The lowest energy per electron in the attractive Hubbard model on the square lattice

Spin-½ electrons move on an infinite two-dimensional lattice. The bond vectors, in the lattice basis, are (1,0), (0,1). Each site has four bonds.

  H = −Σ_bonds t T_ij + Σ_sites U d_i,

with T_ij = Σ_σ (c†_iσ c_jσ + h.c.), n_i = n_i↑ + n_i↓ and d_i = n_i↑ n_i↓. Here t = 1 and U = −2. What is the least x = x_c for which H + xN ≥ 0 at every electron number N? Then −x_c is the infimum of the energy per electron.

Bounds are rounded outwards (lower ones down, upper ones up), and Lanczos's values of Δ up. Percentages come from the printed bounds.

A lower bound on x_c. A pair of energy Δ shows that x_c ≥ −Δ/2. The one-electron band is ε = −2 cos k₁ − 2 cos k₂. Apply c†_i↑ c†_i↓, summed over the cells R with phase exp(ik·R) at k = (0, 0), to the empty lattice. Lanczos's recursion from this state has the diagonal elements −2, 0, 0, 0, 0 and squared couplings 16, 20, 15.2, 1636/95. Two vectors give Δ = −1 − √(1 + 16) ≤ −5.1231, and further ones −6.5589, −7.1263 and −7.4312.
A larger basis has every configuration, up to translation, that H reaches in a few steps from a pair within one site. With 145 of them, the lowest Δ is about −7.839 at k = (0, 0), −6.714 at (0, π/2), −4.472 at (0, π), −6.807 at (π/3, π/3), −4.043 at (2π/3, 2π/3), −3.464 at (π, π/2) and −2.000 at (π, π). At k = (0, 0) the proved bounds are:
steps | configurations | x_c is at least
1 | 5 | 2.5615
2 | 13 | 3.2794
3 | 25 | 3.5819
4 | 41 | 3.7308
6 | 85 | 3.8641
9 | 181 | 3.9353
12 | 313 | 3.9629
One electron at k = (0, 0) has energy at most −4.0000, so x_c ≥ 4, which is better.

An upper bound. Spread the terms of one cell of H + xN over equivalent places in a cluster operator h. The whole is then a positive sum of symmetric copies of h, so if the empty state is lowest in each, it is an exact ground state. The table has the least x for which this was proved, with each type of term's total shared equally and with the shares optimized. Sites are named by position, so 10 is the site at (1,0).
row | sites | bonds | equal weights | optimized | excess over 4 | seconds
(a) | 00 01 | 1 | 4.532 | 4.532 | 13% | <0.1
(b) | 00 01 10 | 2 | 4.658 | 4.373 | 9.3% | <0.1
(c) | 00 01 10 11 | 4 | 4.293 | 4.293 | 7.3% | <0.1
(d) | 00 01 02 11 | 3 | 4.990 | 4.289 | 7.2% | <0.1
(e) | 00 01 02 10 11 | 5 | 4.543 | 4.240 | 6.0% | 0.1
(f) | 01 10 11 12 21 | 4 | 5.348 | 4.237 | 5.9% | <0.1
(g) | 00 01 02 10 11 12 | 7 | 4.367 | 4.205 | 5.1% | 0.2
(h) | 01 02 10 11 12 21 | 6 | 4.841 | 4.203 | 5.1% | 0.3
(i) | 00 01 02 10 11 12 21 | 8 | 4.641 | 4.178 | 4.5% | 0.9
(j) | 01 02 10 11 12 13 21 22 | 9 | 4.870 | 4.158 | 4.0% | 3

Row (a), with sites numbered from 1 as listed, has bonds 12. At x = 4.54, take
  h = −2 T_12 − 2(d_1 + d_2)/2 + 4.54(n_1 + n_2)/2.
With 1, 2, … electrons the lowest levels are all positive: about 0.27, 0.009, 3.81, 7.08. So x_c ≤ 4.54. The table's 4.532 has a separate certificate, not shown, with less rounded coefficients.

Row (b) has bonds 12 13. At x = 4.38, take
  h = −2(T_12 + T_13)/2 − 1.372 d_1 − 0.628(d_2 + d_3)/2 + 2.375 n_1 + 2.005(n_2 + n_3)/2.
The levels are all positive: about 0.12, 0.005, 0.91, 1.65, 4.49, 6.76. So x_c ≤ 4.38. The table's 4.373 has a separate certificate.

Row (e) has bonds 12 14 23 25 45. At x = 4.24, take
  h = −1.311(T_12 + T_25)/2 − 0.082(T_14 + T_45)/2 − 0.607 T_23 − 0.649(d_1 + d_5)/2 − 1.18 d_2 − 0.265 d_3 + 0.094 d_4 + 1.453(n_1 + n_5)/2 + 2.143 n_2 + 0.624 n_3 + 0.02 n_4.
The levels are all positive: about 0.0005, 0.0003, 0.05, 0.17, 0.75, 1.18, 1.80, 2.24, 4.66, 6.48. So x_c ≤ 4.24.

Row (g) has bonds 12 14 23 25 36 45 56. At x = 4.21, take
  h = −1.218(T_12 + T_23 + T_45 + T_56)/4 − 0.164(T_14 + T_36)/2 − 0.618 T_25 − 0.612(d_1 + d_3 + d_4 + d_6)/4 − 1.388(d_2 + d_5)/2 + 1.546(n_1 + n_3 + n_4 + n_6)/4 + 2.664(n_2 + n_5)/2.
The levels are all positive: about 0.03, 0.002, 0.28, 0.50, 0.80, 1.04, 1.42, 1.75, 2.59, 3.26, 5.00, 6.42. So x_c ≤ 4.21. The table's 4.205 has a separate certificate.

Row (j) is best, and equal weights reach only 4.293. Result: 4 ≤ x_c ≤ 4.158. So no larger complex can lie more than 0.158 per electron below the best of the trial states. The upper bound comes from row (j), by a separate certificate that is not shown.